Testing a trial state with one node for a well between two plateaus

(a) A particle on the line has H = −d²/dx² + V with V = 20 tanh⁴x − (1/4) tanh²x − 4 tanh x (ħ²/2m = 1). E₀ < E₁ < … are its levels. Put t = tanh x ∈ (−1, 1), so that t′ = 1 − t² and V = 20t⁴ − t²/4 − 4t, which tends to 95/4 on the left and 63/4 on the right. The state ψ = (t − 1/4)φ with φ = e^x·sech⁴x has as many nodes as the eigenfunction of E₁, and mean energy C. Prove or refute the claim E₁ ≤ C.
(b) A particle on the line has H = −d²/dx² + V with V = 20 tanh⁴x − tanh²x − 4 tanh x (ħ²/2m = 1). Put t = tanh x ∈ (−1, 1), so that t′ = 1 − t² and V = 20t⁴ − t² − 4t, which tends to 23 on the left and 15 on the right. The rest is as in (a).

Bounds are rounded outwards (lower ones down, upper ones up), and C is rounded towards E₁. Gaps and percentages come from the rounded numbers as printed.

(a) The variational principle covers the trial state only if it is orthogonal to the exact lowest state. Here ψ′/φ = −5t² + 2t + 3/4. Averaging over the normalized φ², (n + 8)⟨tⁿ⁺¹⟩ = n⟨tⁿ⁻¹⟩ + 2⟨tⁿ⟩, so ⟨t⟩ = 1/4, ⟨t²⟩ = 1/6, ⟨t³⟩ = 1/12, ⟨t⁴⟩ = 2/33, ⟨t⁵⟩ = 5/132 and ⟨t⁶⟩ = 25/858. Then
  norm = ⟨t² − t/2 + 1/16⟩ = 1/6 − 1/8 + 1/16 = 5/48
  kinetic = ⟨25t⁴ − 20t³ − 7t²/2 + 3t + 9/16⟩ = 50/33 − 5/3 − 7/12 + 3/4 + 9/16 = 305/528
  potential = ⟨20t⁶ − 10t⁵ + t⁴ − 31t³/8 + 127t²/64 − t/4⟩ = 250/429 − 25/66 + 2/33 − 31/96 + 127/384 − 1/16 = 11525/54912
so C = (305/528 + 11525/54912)/(5/48) = 8649/1144 > 7.560.

Let ξ = P exp(−∫W dx) have one node. States that vanish at ξ's node form a subspace of codimension one, on which Barta's argument works on each side, so E₁ ≥ inf U with U = Hξ/ξ = V + W′ − W² + (2WP′ − P″)/P. W is chosen to cancel the pole, and primes mean d/dx. Take P = t − 1/4 and W = 8t³/5 + 9t/5 − 29/40. Then
  2WP′ − P″ = −16t⁵/5 − 12t³/5 + 29t²/20 + 28t/5 − 29/20 = (−16t⁴/5 − 4t³/5 − 13t²/5 + 4t/5 + 29/5)(t − 1/4)
  V + W′ − W² = −64t⁶/25 + 236t⁴/25 + 58t³/25 − 49t²/100 − 139t/100 + 2039/1600
  U = −64t⁶/25 + 156t⁴/25 + 38t³/25 − 309t²/100 − 59t/100 + 11319/1600
  U − 13/2 = (t − 1/2)²[(t + 1)(t + 3/4)²(96/25 − 64t/25) + 29/300] + (4/75)(t + 7/16)² ≥ 0
so E₁ ≥ 13/2 = 6.5.

A second Ritz value is always an upper bound. Take φ = e^(2x/3) (sech x)^(8/3) and the orthogonal χ = (t − 1/4)φ. Matrix elements are taken as (g, Hh) = ∫(g′h′ + Vgh). Averaging over the normalized φ², (n + 16/3)⟨tⁿ⁺¹⟩ = n⟨tⁿ⁻¹⟩ + (4/3)⟨tⁿ⟩, so ⟨t⟩ = 1/4, ⟨t²⟩ = 4/19, ⟨t³⟩ = 89/836, ⟨t⁴⟩ = 97/1045, ⟨t⁵⟩ = 1723/29260 and ⟨t⁶⟩ = 11908/226765. Then
  (φ, Hφ) = ⟨20t⁴ + 247t²/36 − 68t/9 + 4/9⟩ = 388/209 + 13/9 − 17/9 + 4/9 = 388/209
  (φ, Hχ) = ⟨20t⁵ − 5t⁴ + 343t³/36 − 159t²/16 − t/3 + 5/9⟩ = 1723/1463 − 97/209 + 30527/30096 − 159/76 − 1/12 + 5/9 = 2529/23408
  (χ, Hχ) = ⟨20t⁶ − 10t⁵ + 130t⁴/9 − 983t³/72 − 451t²/192 + 71t/36 + 25/36⟩ = 47632/45353 − 1723/2926 + 2522/1881 − 87487/60192 − 451/912 + 71/144 + 25/36 = 1511793/1451296
  ‖χ‖² = ⟨t² − t/2 + 1/16⟩ = 4/19 − 1/8 + 1/16 = 45/304
The Ritz values solve (E − 388/209)(E − 167977/23870) = 710649/9012080, so E₀ ≤ 4033523/907060 − √((2349603/907060)² + 710649/9012080) < 1.842 and E₁ ≤ 4033523/907060 + √((2349603/907060)² + 710649/9012080) < 7.053. That is less than C, so the claim is true here.

So 6.500 ≤ E₁ ≤ 7.053, a gap of 11% of the spacing E₁ − E₀ (5.25). Numerically (uncertified) E₁ ≈ 6.9733. On the same scale the lower bound misses it by 9.0%, and the upper by 1.5%.

(b) Here ψ′/φ = −5t² + 2t + 3/4. Averaging over the normalized φ², (n + 8)⟨tⁿ⁺¹⟩ = n⟨tⁿ⁻¹⟩ + 2⟨tⁿ⟩, so ⟨t⟩ = 1/4, ⟨t²⟩ = 1/6, ⟨t³⟩ = 1/12, ⟨t⁴⟩ = 2/33, ⟨t⁵⟩ = 5/132 and ⟨t⁶⟩ = 25/858. Then
  norm = ⟨t² − t/2 + 1/16⟩ = 1/6 − 1/8 + 1/16 = 5/48
  kinetic = ⟨25t⁴ − 20t³ − 7t²/2 + 3t + 9/16⟩ = 50/33 − 5/3 − 7/12 + 3/4 + 9/16 = 305/528
  potential = ⟨20t⁶ − 10t⁵ + t⁴/4 − 7t³/2 + 31t²/16 − t/4⟩ = 250/429 − 25/66 + 1/66 − 7/24 + 31/96 − 1/16 = 2579/13728
so C = (305/528 + 2579/13728)/(5/48) = 10509/1430 > 7.34.

The Rosen–Morse potential V₀ = 63t²/4 − 7t/2 has levels eₙ = 63/4 − (7/2 − n)² − (49/16)/(7/2 − n)² while 7/2 − n > √7/2, and a continuum from 49/4. Since
  V − V₀ + 4 = 20t⁴ − 67t²/4 − t/2 + 4 = (t − 13/20)²[20(t + 13/20)² + 3/20] + (733/2000 − 61t/200) ≥ 0
min–max gives E₁ ≥ 901/100 − 4 = 501/100.

Take φ = e^(x/2) (sech x)^(5/2) and the orthogonal χ = (t − 1/5)φ. Averaging over the normalized φ², (n + 5)⟨tⁿ⁺¹⟩ = n⟨tⁿ⁻¹⟩ + ⟨tⁿ⟩, so ⟨t⟩ = 1/5, ⟨t²⟩ = 1/5, ⟨t³⟩ = 3/35, ⟨t⁴⟩ = 3/35, ⟨t⁵⟩ = 1/21 and ⟨t⁶⟩ = 1/21. Then
  (φ, Hφ) = ⟨20t⁴ + 21t²/4 − 13t/2 + 1/4⟩ = 12/7 + 21/20 − 13/10 + 1/4 = 12/7
  (φ, Hχ) = ⟨20t⁵ − 4t⁴ + 31t³/4 − 161t²/20 − 19t/20 + 9/20⟩ = 20/21 − 12/35 + 93/140 − 161/100 − 19/100 + 9/20 = −8/105
  (χ, Hχ) = ⟨20t⁶ − 8t⁵ + 241t⁴/20 − 53t³/5 − 187t²/50 + 41t/25 + 81/100⟩ = 20/21 − 8/21 + 723/700 − 159/175 − 187/250 + 41/125 + 81/100 = 38/35
  ‖χ‖² = ⟨t² − 2t/5 + 1/25⟩ = 1/5 − 2/25 + 1/25 = 4/25
The Ritz values solve (E − 12/7)(E − 95/14) = 16/441, so E₀ ≤ 17/4 − √((71/28)² + 16/441) = 17/4 − 25√73/84 < 1.71 and E₁ ≤ 17/4 + √((71/28)² + 16/441) = 17/4 + 25√73/84 < 6.80. That is less than C, so the claim is true here.

So 5.01 ≤ E₁ ≤ 6.80, a gap of 35% of the spacing E₁ − E₀ (5.12). Numerically (uncertified) E₁ ≈ 6.702. On the same scale the lower bound misses it by 33%, and the upper by 1.9%.